Effective mass along ∇x from the ground state's density, in a tetragonal lattice with space group P4/m

In the infinite continuum, H = −∇² + (∇²√ρ)/√ρ has ground state √ρ, where

ρ = 1 + 0.3 C₁ − 0.15 C₂
C₁ = cos x cos z + cos y cos z
C₂ = cos(2x − y) + cos(x + 2y)

The coordinates are the phases of the reciprocal basis vectors, in which ∇² = ∂x² + ∂y² + 0.75∂z². For small k along ∇x the lowest band is φ|k|². Bound φ = m/m*, which is also a mean-field condensate's superfluid fraction at this density.

Bounds and percentage ranges are rounded outwards (lower limits down, upper ones up). Percentages come from the printed numbers.

For periodic u, the state √ρ exp(iκ(x + u)) has energy κ²J, where J = ⟨ρ|∇(x + u)|²⟩ is a mean over the cell. The best u is exact to order κ², so φ = min J. Term by term, 0.1 ≤ ρ ≤ 1.9, so φ ≥ 0.1. By Cauchy–Schwarz, any conserved current also gives a lower bound. A uniform one gives φ ≥ 1/⟨1/ρ⟩ ≥ 0.91, and straight streamlines (Leggett) the mean of each line's harmonic mean, φ ≥ 0.94. At fixed x, ρ averages to 1, so no u(x) improves on φ ≤ 1.

Any u has a residual r = ∇·ρ∇(x + u), and correcting it would lower J by exactly ⟨r (−∇·ρ∇)⁻¹ r⟩. Replacing ρ there by its extremes puts the minimum between J − R/0.1 and J − R/1.9, where R = ⟨r (−∇²)⁻¹ r⟩. These 21 waves are needed, with −∇²f = tf:

wave | t | mean square
f₁ = sin x cos z | 1.75 | 1/4
f₂ = sin(2x − y) | 5 | 1/2
f₃ = sin(x + 2y) | 5 | 1/2
f₄ = sin(x + y) | 2 | 1/2
f₅ = sin(x − y) | 2 | 1/2
f₆ = sin(x + y) cos z | 2.75 | 1/4
f₇ = sin(x − y) cos z | 2.75 | 1/4
f₈ = sin 2x | 4 | 1/2
f₉ = sin 2x cos z | 4.75 | 1/4
f₁₀ = sin 2y cos z | 4.75 | 1/4
f₁₁ = sin(x + y) cos 2z | 5 | 1/4
f₁₂ = sin(x − y) cos 2z | 5 | 1/4
f₁₃ = sin 2x cos 2z | 7 | 1/4
f₁₄ = sin(2x + 2y) cos z | 8.75 | 1/4
f₁₅ = sin(2x − 2y) cos z | 8.75 | 1/4
f₁₆ = sin(3x + y) | 10 | 1/2
f₁₇ = sin(x − 3y) | 10 | 1/2
f₁₈ = sin(3x − y) cos z | 10.75 | 1/4
f₁₉ = sin(x + 3y) cos z | 10.75 | 1/4
f₂₀ = sin(4x − 2y) | 20 | 1/2
f₂₁ = sin(2x + 4y) | 20 | 1/2

∇x·∇C₁ = −f₁ and ∇x·∇C₂ = −2 f₂ − f₃. So u = 0 has r = −0.3 f₁ + 0.3 f₂ + 0.15 f₃ and R = 0.3²×(1/4)/1.75 + 0.3²×(1/2)/5 + 0.15²×(1/2)/5 ≈ 0.02411, giving 0.758 ≤ φ ≤ 0.988, which gains nothing from below. Next vary u in f₁, f₂ and f₃.

−∇·(C₁∇f₁) = (1/4) f₄ + (1/4) f₅ + (1/2) f₈ + (5/8) f₁₁ + (5/8) f₁₂ + (7/8) f₁₃
−∇·(C₂∇f₁) = (1/8) f₇ − (3/8) f₁₀ + (11/8) f₁₄ + (15/8) f₁₈
−∇·(C₁∇f₂) = (3/2) f₇ + 2 f₉ + 3 f₁₅ + (7/2) f₁₈
−∇·(C₂∇f₂) = (5/2) f₁₆ + (5/2) f₁₇ + 5 f₂₀
−∇·(C₁∇f₃) = (3/2) f₆ + 2 f₁₀ + 3 f₁₄ + (7/2) f₁₉
−∇·(C₂∇f₃) = (5/2) f₁₆ − (5/2) f₁₇ + 5 f₂₁

With coefficients c₁, c₂ and c₃, J = 1 + 0.15 c₁ − 0.3 c₂ − 0.15 c₃ + 0.4375 c₁² + 2.5 c₂² + 2.5 c₃². Near its minimum, u = −0.17 f₁ + 0.06 f₂ + 0.03 f₃ has J ≈ 0.9759 and
r = −0.0025 f₁ + 0.01275 f₄ + 0.01275 f₅ − 0.0135 f₆ − 0.0301875 f₇ + 0.0255 f₈ − 0.036 f₉ − 0.0084375 f₁₀ + 0.031875 f₁₁ + 0.031875 f₁₂ + 0.044625 f₁₃ − 0.0620625 f₁₄ − 0.054 f₁₅ + 0.03375 f₁₆ + 0.01125 f₁₇ − 0.1108125 f₁₈ − 0.0315 f₁₉ + 0.045 f₂₀ + 0.0225 f₂₁.
Then R ≈ 0.00114 (its largest parts being 25% from f₁₈, 9.7% from f₁₄ and 7.3% from f₁₅), so 0.964 ≤ φ ≤ 0.976. The best u has the symmetry of ∇x·∇ρ, and all such waves up to a cutoff give:

symmetrized waves in u | J ≤ | φ ≥ | φ ≤ | width/(1 − φ) | time
20 with t ≤ 5 | 0.9755 | 0.9678 | 0.9751 | 29% | 1 ms
46 with t ≤ 10 | 0.9751 | 0.9705 | 0.9748 | 17% | 1 ms
102 with t ≤ 17 | 0.97461 | 0.97355 | 0.97455 | 3.9% | 2 ms
226 with t ≤ 30 | 0.974469 | 0.974398 | 0.974465 | 0.26% | 4 ms
426 with t ≤ 47 | 0.974458 | 0.974442 | 0.974458 | 0.063% | 13 ms

So 1.026211 ≤ m*/m ≤ 1.026229. Second order in ρ − 1 gives 1 − 0.02411, which is provably too high, by 5.6% to 5.7% of 1 − φ. Along ∇z, φ lies in [0.9798, 0.9799], so that direction is lighter.

Changing the modulation gives:

ρ | second order | certified φ
1 + 0.15 C₁ − 0.075 C₂ | 0.9940 | [0.9938, 0.9939]
1 − 0.15 C₂ | 0.9888 | [0.9886, 0.9887]
1 + 0.3 C₁ | 0.9871 | [0.9867, 0.9868]